Intermediate Hamiltonians for the Hellmann pseudopotential

In the continuum in three dimensions, H = −½∇² + V(r) in atomic units, with V(r) = −1/r + 5e^(−0.5r)/r. Bound the lowest level E with ℓ = 0 and with ℓ = 1, by splitting off a solvable Coulomb Hamiltonian H₀ and projecting the rest on N functions. Errors, in brackets, are relative to the binding energy.

Bounds are rounded outwards (lower ones down, upper ones up), and the Sturmians' κ and Z in the safe direction. Errors come from the printed numbers.

Write H = H₀ + W with W > 0. By Cauchy–Schwarz, W ≥ Σ|i⟩(B⁻¹)ᵢⱼ⟨j| for any N functions, where Bᵢⱼ = ⟨i|1/W|j⟩. Bazley takes H₀'s lowest eigenstates, so the levels are bounded below by those of an N×N matrix, but capped at the first level of H₀ that is left out. Ritz's upper bound uses ⟨i|W|j⟩ in place of B⁻¹. Integrals and eigenvalues are enclosed in interval arithmetic, and errors are measured from the middle of a validated node count's interval. The tables give that matrix's lowest eigenvalue, the cap, and the resulting bounds.

For ℓ = 0, −0.082803627 < E < −0.082803626, and the next level is between −0.04264 and −0.04263. The base potential −1.05/r leaves W = 0.05/r + 5e^(−0.5r)/r. H₀'s levels begin −0.55125, −441/3200 and −49/800, and its first two reduced radial functions are r e^(−21r/20) and (1 − 21r/40)r e^(−21r/40). In the first, ⟨1/W⟩ ≈ 0.813004, whose inverse 1.23001 replaces ⟨W⟩ = 117537/33800 ≈ 3.47743. For N = 2, with normalized functions, B ≈ [[0.8130039, −1.157014], [−1.157014, 29.81238]] and B⁻¹ ≈ [[1.30191, 0.0505271], [0.0505271, 0.0355041]].
N | matrix's lowest | cap | lower | Ritz | lower, next level
1 | 0.6788 | −441/3200 | −0.1379 (67%) | 2.93 (3640%) | −0.1379 (223%)
2 | −0.10529 | −49/800 | −0.1053 (27%) | −0.0284 (66%) | −0.0613 (44%)
3 | −0.09855 | −441/12800 | −0.0986 (19%) | −0.0778 (6.0%) | −0.0546 (28%)
4 | −0.09619 | −0.02205 | −0.0962 (16%) | −0.0792 (4.4%) | −0.0532 (25%)
6 | −0.09449 | −9/800 | −0.0945 (14%) | −0.0800 (3.4%) | −0.0522 (22%)
The cap sets the lower bound on E at N = 1.

The deeper base −2.8/r, tuned for N = 6, has the levels −3.92, −0.98 and −98/225. In its lowest state, ⟨1/W⟩ ≈ 0.1014225, whose inverse 9.85975 replaces ⟨W⟩ = 1566446/93025 ≈ 16.8390. For N = 2, with normalized functions, B ≈ [[0.1014225, −0.05325576], [−0.05325576, 0.6588205]] and B⁻¹ ≈ [[10.2968, 0.832342], [0.832342, 1.58515]].
N | matrix's lowest | cap | lower | Ritz | lower, next level
1 | 5.940 | −0.98 | −0.980 (1080%) | 13.0 (15800%) | −0.980 (2200%)
2 | 0.4875 | −98/225 | −0.436 (427%) | 0.95 (1250%) | −0.436 (923%)
3 | −0.03341 | −0.245 | −0.245 (196%) | 0.0138 (117%) | −0.245 (475%)
4 | −0.08139 | −0.1568 | −0.1568 (89%) | −0.0799 (3.5%) | −0.157 (268%)
6 | −0.08280726 | −0.08 | −0.0828073 (0.0044%) | −0.0827968 (0.0082%) | −0.0800 (88%)
The cap sets the lower bound on E at N = 1, 2, 3 and 4.

Bound Coulomb states are not complete, but the Sturmians Sₙ, which are r e^(−κr) times Laguerre polynomials orthonormal in the weight 1/r, are. With a base −Z/r, they make H₀ + ½κ² diagonal, with entries κ(n + 1) − Z for n = 0, 1, …. Projecting W on Sₙ/r then proves E ≥ −½κ² if that diagonal plus B⁻¹ is positive, and no omitted entry is negative. Any Z ≥ 1 keeps W positive, and Z is taken about as large as the omitted entries allow. The Ritz column uses its own κ, at which −½κ² is its result. For N = 1, κ = 0.525 and Z = 1.05 give the entries −0.525 and 0, and B⁻¹ ≈ 1.52763 lifts the first to 1.0. For N = 2, κ = 0.40779 and Z = 1.22 give the entries −0.81221, −0.40442 and 0.00337. Then B ≈ [[0.71952025, −0.59762363], [−0.59762363, 1.7746332]], and the sum [[1.117304, 0.6497812], [0.6497812, 0.3778964]] has determinant 9.6×10⁻⁶.
N | κ | Z | lower | Sturmian Ritz | time
1 | 0.525 | 1.05 | −0.1379 (67%) | −0.0146 (82%) | 80 ms
2 | 0.40779 | 1.22 | −0.08315 (0.42%) | −0.0651 (21%) | 0.2 s
3 | 0.40715 | 1.62 | −0.082886 (0.099%) | −0.08258 (0.27%) | 0.4 s
4 | 0.407003 | 2.03 | −0.082826 (0.027%) | −0.08258 (0.27%) | 0.5 s
6 | 0.4069506 | 2.8 | −0.08280440 (0.00093%) | −0.082790 (0.016%) | 0.9 s
From below, six Sturmians beat the best result with six bound states.

For ℓ = 1, −0.067367165 < E < −0.067367164, and the next level is between −0.03610 and −0.03609. With the base −1.05/r, H₀'s levels begin −441/3200, −49/800 and −441/12800, and its first two reduced radial functions are r²e^(−21r/40) and (1 − 7r/40)r²e^(−7r/20). In the first, ⟨1/W⟩ ≈ 18.58766, whose inverse 0.0537991 replaces ⟨W⟩ ≈ 0.289520. For N = 2, with normalized functions, B ≈ [[18.58766, −28.71128], [−28.71128, 191.4061]] and B⁻¹ ≈ [[0.0700235, 0.0105037], [0.0105037, 0.00680006]].
N | matrix's lowest | cap | lower | Ritz | lower, next level
1 | −0.08401 | −49/800 | −0.0841 (25%) | 0.152 (326%) | −0.0613 (70%)
2 | −0.07356 | −441/12800 | −0.0736 (9.3%) | −0.06662 (1.1%) | −0.0487 (35%)
3 | −0.07133 | −0.02205 | −0.0714 (6.0%) | −0.06696 (0.60%) | −0.0442 (22%)
4 | −0.07053 | −49/3200 | −0.0706 (4.8%) | −0.06707 (0.44%) | −0.0423 (17%)
6 | −0.06994 | −441/51200 | −0.0700 (3.9%) | −0.06714 (0.34%) | −0.0409 (13%)

The deeper base −2.6/r, tuned for N = 6, has the levels −0.845, −169/450 and −0.21125. In its lowest state, ⟨1/W⟩ ≈ 0.603372, whose inverse 1.65735 replaces ⟨W⟩ = 61140846/23088025 ≈ 2.64816. For N = 2, with normalized functions, B ≈ [[0.6033723, −0.3667384], [−0.3667384, 2.427577]] and B⁻¹ ≈ [[1.82492, 0.275694], [0.275694, 0.453583]].
N | matrix's lowest | cap | lower | Ritz | lower, next level
1 | 0.8124 | −169/450 | −0.376 (458%) | 1.81 (2790%) | −0.376 (942%)
2 | 0.00043 | −0.21125 | −0.212 (215%) | 0.075 (211%) | −0.212 (487%)
3 | −0.06471 | −0.1352 | −0.1352 (101%) | −0.0620 (8.0%) | −0.1352 (275%)
4 | −0.067366370 | −169/1800 | −0.0939 (39%) | −0.0673575 (0.014%) | −0.0939 (160%)
6 | −0.06736879 | −169/3200 | −0.0673688 (0.0024%) | −0.0673634 (0.0056%) | −0.0529 (47%)
The cap sets the lower bound on E at N = 1, 2, 3 and 4.

With Sturmians, the entries are κ(n + 2) − Z. For N = 1, κ = 0.3695 and Z = 1.1 give the entries −0.361 and 0.0085, and B⁻¹ ≈ 0.361082 lifts the first to 0.000082. For N = 2, κ = 0.36751 and Z = 1.46 give the entries −0.72498, −0.35747 and 0.01004. Then B ≈ [[1.187555, −0.5034314], [−0.5034314, 1.475431]], and the sum [[0.259486, 0.335909], [0.335909, 0.434914]] has determinant 0.000019.
N | κ | Z | lower | Sturmian Ritz | time
1 | 0.3695 | 1.1 | −0.06827 (1.3%) | −0.0420 (38%) | 0.1 s
2 | 0.36751 | 1.46 | −0.06754 (0.26%) | −0.06668 (1.0%) | 0.2 s
3 | 0.367143 | 1.83 | −0.067397 (0.044%) | −0.06700 (0.55%) | 0.4 s
4 | 0.367072 | 2.2 | −0.0673710 (0.0057%) | −0.067282 (0.13%) | 0.5 s
6 | 0.367063 | 2.9 | −0.06736763 (0.00069%) | −0.0673653 (0.0028%) | 0.9 s
From below, six Sturmians beat the best result with six bound states.